Order of two Bloch levels at Γ in a face-centred cubic lattice with space group Fm3̄m

A particle in the infinite continuum has H = −∇² + V, with

V = −0.8 C₁ + 0.3 C₂
C₁ = cos x cos y cos z
C₂ = cos 2x + cos 2y + cos 2z

Lengths are in units of a/2π and energies of (2πħ/a)²/2m, for a cube of side a. Reciprocal vectors G = (h, j, l) have integer entries that are all even or all odd, and |G|² = h² + j² + l².

At Bloch vector k = (0, 0, 0), sector A is even under (x, y, z) → (−y, −x, z) and (−z, y, −x), and odd under (−x, y, z). Sector B is even under (y, x, z) and (x, y, −z), and odd under (x, −y, z). Bound their lowest levels, E_A and E_B, and Δ = E_B − E_A. “+ cyclic” adds the two images, under x → y → z → x, of all the terms before it in its sum.

Bounds are rounded outwards (lower ones down, upper ones up). Percentages, and bounds on Δ for this V, come from the printed numbers.

Term by term V ≥ −(0.8×1 + 0.3×3) = −1.7, and subdividing the cell proves V ≥ v = −0.901.

Sector A has symmetrized waves of kinetic energy 3, 11, 12, …, of which six are needed.

function | kinetic energy t | mean square
f₁ = sin x sin y sin z | 3 | 1/8
f₂ = sin 3x sin y sin z + cyclic | 11 | 3/8
f₃ = sin 2x sin 2y sin 2z | 12 | 1/8
f₄ = sin 3x sin 3y sin z + cyclic | 19 | 3/8
f₅ = sin 4x sin 2y sin 2z + cyclic | 24 | 3/8
f₆ = sin 5x sin y sin z + cyclic | 27 | 3/8

C₁f₁ = (1/8) f₃
C₂f₁ = −(3/2) f₁ + (1/2) f₂
Vf₁ = −0.45 f₁ + 0.15 f₂ − 0.1 f₃
C₁f₂ = (3/8) f₃ + (1/8) f₅
C₂f₂ = (3/2) f₁ − f₂ + f₄ + (1/2) f₆
Vf₂ = 0.45 f₁ − 0.3 f₂ − 0.3 f₃ + 0.3 f₄ − 0.1 f₅ + 0.15 f₆

So f₁ has energy θ = 3 − 0.45 = 2.55, and squared couplings (after normalization) w₂ = 0.15²×3 = 0.0675 and w₃ = 0.1² = 0.01. Orthogonal to f₁ and f₂, H ≥ t + v ≥ 12 − 0.901 = 11.099. So E = 2.5406 is a lower bound if the Schur complement of H − E on f₁ and f₂ is nonnegative. Each other function lowers that by at most the product of its couplings over t + v − E, which leaves 1/8 × [[a, b], [b, c]], with
a = 0.0094 − 0.01/8.5584 ≥ 0.00823
c = 24.4782 − 0.09/8.5584 − 0.27/15.5584 − 0.03/20.5584 − 0.0675/23.5584 ≥ 24.446
|b| = |0.45 − 0.03/8.5584| ≤ 0.4465
As a > 0 and ac ≥ b², E_A ≥ 2.5406. From above, f₁ + u f₂ has energy (2.55 + 0.9 u + 32.1 u²)/(1 + 3 u²), and u = −0.018 gives E_A ≤ 2.5418.

Sector B starts at t = 3, 8, 11, …, of which ten are needed.

function | t | mean square
g₁ = sin x sin y cos z | 3 | 1/8
g₂ = sin 2x sin 2y | 8 | 1/4
g₃ = sin 3x sin y cos z + sin x sin 3y cos z | 11 | 1/4
g₄ = sin x sin y cos 3z | 11 | 1/8
g₅ = sin 2x sin 2y cos 2z | 12 | 1/8
g₆ = sin 3x sin 3y cos z | 19 | 1/8
g₇ = sin 3x sin y cos 3z + sin x sin 3y cos 3z | 19 | 1/4
g₈ = sin 4x sin 2y + sin 2x sin 4y | 20 | 1/2
g₉ = sin 4x sin 2y cos 2z + sin 2x sin 4y cos 2z | 24 | 1/4
g₁₀ = sin 5x sin y cos z + sin x sin 5y cos z | 27 | 1/4

C₁g₁ = (1/8) g₂ + (1/8) g₅
C₂g₁ = −(1/2) g₁ + (1/2) g₃ + (1/2) g₄
Vg₁ = −0.15 g₁ − 0.1 g₂ + 0.15 g₃ + 0.15 g₄ − 0.1 g₅
C₁g₃ = (1/4) g₂ + (1/4) g₅ + (1/8) g₈ + (1/8) g₉
C₂g₃ = g₁ + g₆ + (1/2) g₇ + (1/2) g₁₀
Vg₃ = 0.3 g₁ − 0.2 g₂ − 0.2 g₅ + 0.3 g₆ + 0.15 g₇ − 0.1 g₈ − 0.1 g₉ + 0.15 g₁₀

Here θ = 3 − 0.15 = 2.85, and w₂ = 0.1²×2 = 0.02, w₃ = 0.15²×2 = 0.045, w₄ = 0.15² = 0.0225 and w₅ = 0.1² = 0.01. Keeping g₁ and g₃, with E = 2.8359 below 8 − 0.901:
a = 0.0141 − 0.02/4.2631 − 0.0225/7.2631 − 0.01/8.2631 ≥ 0.0051
c = 16.3282 − 0.08/4.2631 − 0.04/8.2631 − 0.135/15.2631 − 0.04/16.2631 − 0.02/20.2631 − 0.045/23.2631 ≥ 16.29036
|b| = |0.3 − 0.04/4.2631 − 0.02/8.2631| ≤ 0.2882
As a > 0 and ac ≥ b², E_B ≥ 2.8359. From above, g₁ + u g₃ has energy (2.85 + 0.6 u + 22 u²)/(1 + 2 u²), and u = −0.018 gives E_B ≤ 2.8445.

So far 0.2941 ≤ Δ ≤ 0.3039, which already puts A lower. Now let P project on a sector's n functions of least kinetic energy, listed above or not. Ritz's upper bound ignores the rest. Schur's lower bound keeps the couplings to them, but lowers V to −0.901 among them. Aronszajn's lowers W = V + 0.901 ≥ 0 to WP(PWP)⁻¹PW, and also bounds the second level, which Temple's inequality needs.

sector | n | Ritz (upper) | Schur | Aronszajn | Temple | (upper − best lower)/splitting | time
A | 1 | 2.5500 | 2.5399 | 2.5401 | 2.5399 | 3.3% | 5 ms
A | 3 | 2.540784 | 2.540772 | 2.540772 | 2.540760 | 0.0040% | 5 ms
A | 7 | 2.54077287 | 2.54077286 | 2.54077286 | 2.54077285 | 3.4×10⁻⁶% | 5 ms
B | 1 | 2.850 | 2.834 | 2.835 | 2.827 | 5.1% | 5 ms
B | 4 | 2.83803 | 2.83705 | 2.83706 | 2.83643 | 0.33% | 4 ms
B | 10 | 2.83714668 | 2.83714571 | 2.83714572 | 2.83714234 | 0.00032% | 5 ms

Hence 0.29637285 ≤ Δ ≤ 0.29637382, and A is lower. Among all the levels at this k (uncertified), E_A is band 2 and E_B is shared by bands 3 to 5.

First-order perturbation theory gives Δ = 0.3. Second order gives 2.55 − 0.0675/8 − 0.01/9 ≈ 2.540451 for A, which is provably too low, by about 0.11% of |Δ|. For B it gives 2.85 − 0.02/5 − 0.0675/8 − 0.01/9 ≈ 2.836451, which is provably too low, by about 0.23% of |Δ|.

By Hellmann–Feynman, ⟨C⟩ is a level's slope in that term's amplitude. The means in the converged states are uncertified, and the last column is proved.

term | mean in f₁ | in state A | in g₁ | in state B | Δ without the term
C₁ | 0 | 0.002 | 0 | 0.01 | [0.299, 0.300]
C₂ | −3/2 | −1.55 | −1/2 | −0.55 | [−0.00401, −0.00400]

Removing C₂ reverses the order.